Quenched free energy of a disordered frustrated Ising chain

Ising spins ± sit on an infinite chain. A step adds a spin, with weight x if it equals the last one, times y if it differs from the one before that. Steps are independently of type A with (x, y) = (4, 1) or B with (x, y) = (3, 6), equally likely. Bound γ = lim ⟨ln Z⟩/N = −βf per step.

Bounds are rounded outwards (lower ones down, upper ones up), as are the least and greatest ratios below. Gaps come from the printed numbers.

The state is the last two spins, equal or not. From the old state (row) to the new (column), the transfer matrices are A = [4 1; 4 1] and B = [3 6; 18 1].

By Jensen, averaging Z itself bounds γ from above: (1/2)A + (1/2)B = [7 7; 22 2]/2 has the characteristic polynomial 2λ² − 9λ − 70 and top eigenvalue (9 + √641)/4 ≈ 8.5795, so γ ≤ 2.1494. Multiplying each type's matrix by some c > 0 only adds ⟨ln c⟩ to γ, but can improve this annealed bound (Morita). Annealing shifts the types' frequencies to 0.278 and 0.722, and c = (5, 2) counters that. It gives [26 17; 56 7]/2, with eigenvalue (33 + √4169)/4 ≈ 24.3919, and subtracting (1/2) ln 5 + (1/2) ln 2 leaves γ ≤ 2.0430. Such weights on runs of 2, 3 and 4 steps give 2.04255, 2.042449 and 2.0424268. From below, ln Z is convex in the entries' logarithms, so each entry may be replaced by its geometric mean: [3.4641 2.4495; 8.4853 1] has eigenvalue 6.9546, and γ ≥ 1.9394.

End the product of matrices with the column e = (2, 3), which doesn't change γ. A step M after the k steps W multiplies Z by a weighted mean of the ratios of WMe's components to We's, whatever came earlier. So the mean logarithms of the least and greatest ratio bound γ.
k = 0: Ae = (11, 11): 11/3 to 11/2; Be = (24, 39): 12 to 13. So (1/2) ln(11/3) + (1/2) ln 12 ≤ γ ≤ (1/2) ln(11/2) + (1/2) ln 13, or 1.892 ≤ γ ≤ 2.135.
k = 1: AAe = (55, 55): 5; ABe = (135, 135): 135/11; BAe = (99, 209): 33/8 to 209/39; BBe = (306, 471): 157/13 to 51/4. So (1/4) ln 5 + (1/4) ln(135/11) + (1/4) ln(33/8) + (1/4) ln(157/13) ≤ γ ≤ (1/4) ln 5 + (1/4) ln(135/11) + (1/4) ln(209/39) + (1/4) ln(51/4), or 2.006 ≤ γ ≤ 2.086.
k = 2: AAAe = (275, 275): 5; AABe = (675, 675): 135/11; ABAe = (605, 605): 121/27; ABBe = (1695, 1695): 113/9; BAAe = (495, 1045): 5; BABe = (1215, 2565): 135/11; BBAe = (1551, 1991): 4.227 to 517/102; BBBe = (3744, 5979): 208/17 to 12.695. The unrounded ratios give 2.026 ≤ γ ≤ 2.054.
k = 3: AAAAe = (1375, 1375): 5; AAABe = (3375, 3375): 135/11; AABAe = (3025, 3025): 121/27; AABBe = (8475, 8475): 113/9; ABAAe = (3025, 3025): 5; ABABe = (7425, 7425): 135/11; ABBAe = (8195, 8195): 4.834 to 4.835; ABBBe = (20955, 20955): 12.362 to 12.363; BAAAe = (2475, 5225): 5; BAABe = (6075, 12825): 135/11; BABAe = (5445, 11495): 121/27; BABBe = (15255, 32205): 113/9; BBAAe = (7755, 9955): 5; BBABe = (19035, 24435): 135/11; BBBAe = (16599, 29909): 4.433 to 5.003; BBBBe = (47106, 73371): 12.271 to 12.582. The unrounded ratios give 2.0384 ≤ γ ≤ 2.0476.

Gaps are relative to the plain annealed bound's excess over the last row's midpoint, 0.107.
k | sequences | γ ≥ | γ ≤ | gap | time
3 | 16 | 2.0384 | 2.0476 | 8.6% | <0.01 s
4 | 32 | 2.0406 | 2.0438 | 3.0% | <0.01 s
5 | 64 | 2.0419 | 2.0431 | 1.1% | <0.01 s
6 | 128 | 2.04221 | 2.04258 | 0.35% | <0.01 s
7 | 256 | 2.04236 | 2.04249 | 0.12% | <0.01 s
8 | 512 | 2.042396 | 2.042438 | 0.039% | <0.01 s
10 | 2,048 | 2.0424172 | 2.0424221 | 0.0046% | 0.01 s
12 | 8,192 | 2.04241969 | 2.04242025 | 0.00052% | 0.03 s

The periodic chain AB = [30 25; 30 25] grows at 2.0037 per step, below γ. Long pure stretches, with eigenvalues 5 and 2 + √109, give 2.0652, above γ.